Bounds on the strength of the ¹A₁ → ¹B₂ line of vinylene carbonate

Vinylene carbonate, C₃H₂O₃, is the planar ring O–C(O)–O–CH–CH, numbered 1 to 5 in that order, with O6 on C2. The ring atoms lie on a circle in the yz plane, with z pointing from its centre to C2 and numbers increasing from +z towards +y, and outside bonds are radial. Its bonds, and their symmetric copies, are O1–C2 = 1.37, O3–C4 = 1.36, C4–C5 = 1.35, C2–O6 = 1.19 and C–H = 1.09 Å. Ĥ is the Coulomb Hamiltonian of 8 π electrons (36 more are frozen) in 6 orbitals: π₁² π₂² π₃² π₄² of Hartree–Fock (RHF) in cc-pVDZ, and the 2 virtual π combinations closest to the STO-3G space. Its rounded integrals define a finite-basis problem, not the continuum one. Energies are in mEh, with totals counted from E(RHF) = −339.356 Eh. The Fock levels are π₁ −727 (28% each on O1 and O3), π₂ −592 (46% each on O1 and O3), π₃ −533 (57% on O6), π₄ −362 (33% each on C4 and C5), π₅ 250 (46% each on C4 and C5) and π₆ 259 (60% on C2). Percentages are uncertified weights of orbitals on atoms and, below, of vectors in excitations i → a of the RHF determinant (only the largest are listed). The active orbitals are then relaxed to minimize the mean energy of the two states below (CASSCF), and keep their names.

ψ₀ is the lowest of 57 ¹A₁ states and ψ₁ the lowest of 48 ¹B₂ states (in C₂v), ω above it. Bound T = |⟨ψ₁|Σy|ψ₀⟩|, with the sum over electrons, in bohr, and this component's oscillator strength f = ⅔ωT² (ω in Eh), given sharp floors under the next level of each symmetry. The trial pairs φ₀, φ₁ start from the determinant with RHF's occupations and its best combination of single excitations (rank 0/1), and are improved by the Ritz method in their Krylov spaces. Bounds are rounded outwards. Widths are taken from the printed bounds; other table entries, intermediate steps and diagnostics use unrounded values.

As an exception, the bounds on f come from the printed ones on T and ω. The sines s₀ and s₁ and the margin e are rounded up, and the percentage after “at least” down.

ψ₁ is 83% π₄ → π₅ and 4.9% π₃ π₄ → π₅ π₆. The second levels, rounded down and proved by untimed Cholesky factorizations, are β = 365 for ¹A₁ (82% π₄ → π₆) and 371 for ¹B₂ (40% π₃ → π₅). Filling the highest eigenvalues of y in these orbitals, 2.05, 1.35, 0 and 0, with 8 electrons gives ‖Σy‖ ≤ 6.8.

A trial state with mean energy E and spread σ is within an angle tan θ ≤ σ/(β − E) of its target; call the resulting sines s₀ and s₁. Let t = |⟨φ₁|Σy|φ₀⟩|, and let Δ_j = √(‖Σy φ_j‖² − t²) be the size of whatever else the operator makes of φ_j. Splitting each ψ along and across its φ, Cauchy–Schwarz puts T within e = s₁Δ₀ + s₀Δ₁ + s₀s₁‖Σy‖ of t cos θ₀ cos θ₁.

At Krylov 4, tan θ₀ ≤ 19.37/(365 + 46.7) and tan θ₁ ≤ 35.21/(371 − 282.8), so s₀ = 0.0471 and s₁ = 0.371. There t = 1.300, Δ₀ = 1.16 (65% π₂ → π₆ and 22% π₃ → π₅) and Δ₁ = 2.26 (67% π₄² → π₅² and 9.5% π₂ → π₅). So e = 0.371×1.16 + 0.0471×2.26 + 0.0471×0.371×6.8 ≈ 0.66, and T lies between 0.9278×1.300 − e and 1.300 + e, in [0.5, 2.0]. Temple's corrections σ²/(β − E) are 0.912 and 14.0, which put ω in [315, 331] about E₁ − E₀ = 329.4.
trial pair | dimensions | ms | t | Δ₀ | Δ₁ | s₀ | s₁ | T | ω | f
rank 0/1 | 1/4 | 0.3 | 1.681 | 1.32 | 2.14 | 0.492 | 0.978 | [0, 7.3] | [−597, 442] | ≤ 16
Krylov 2 | 2/2 | 0.2 | 1.479 | 1.17 | 2.21 | 0.200 | 0.635 | [0, 3.6] | [274, 346] | [0, 3.0]
Krylov 4 | 4/4 | 0.6 | 1.300 | 1.16 | 2.26 | 0.0471 | 0.371 | [0.5, 2.0] | [315, 331] | [0.05, 0.89]
Krylov 6 | 6/6 | 0.9 | 1.178 | 1.27 | 2.20 | 0.00779 | 0.269 | [0.76, 1.55] | [318.0, 325.3] | [0.12, 0.53]
Krylov 8 | 8/8 | 1 | 1.146 | 1.29 | 2.17 | 0.00159 | 0.0720 | [1.04, 1.25] | [323.88, 324.37] | [0.23, 0.34]
Krylov 12 | 12/12 | 2 | 1.146 | 1.29 | 2.17 | 4.88×10⁻⁵ | 0.00484 | [1.139, 1.152] | [324.283, 324.286] | [0.2804, 0.2870]
Krylov 16 | 16/16 | 2 | 1.146 | 1.29 | 2.17 | 1.43×10⁻⁶ | 0.000323 | [1.14543, 1.14628] | [324.284, 324.286] | [0.28364, 0.28407]

At Krylov 16, 99% of e comes from the upper state's angle alone; the upper state is 94 below its β, and the lower one 412. T's interval, of first order in the errors, is 0.074% of its middle wide, while ω's, of second order, is 0.00062%. This space has no diffuse or outer correlating orbitals, so the real line can lie far from the model's. The starting pair gives f = 0.614, at least 116% too high.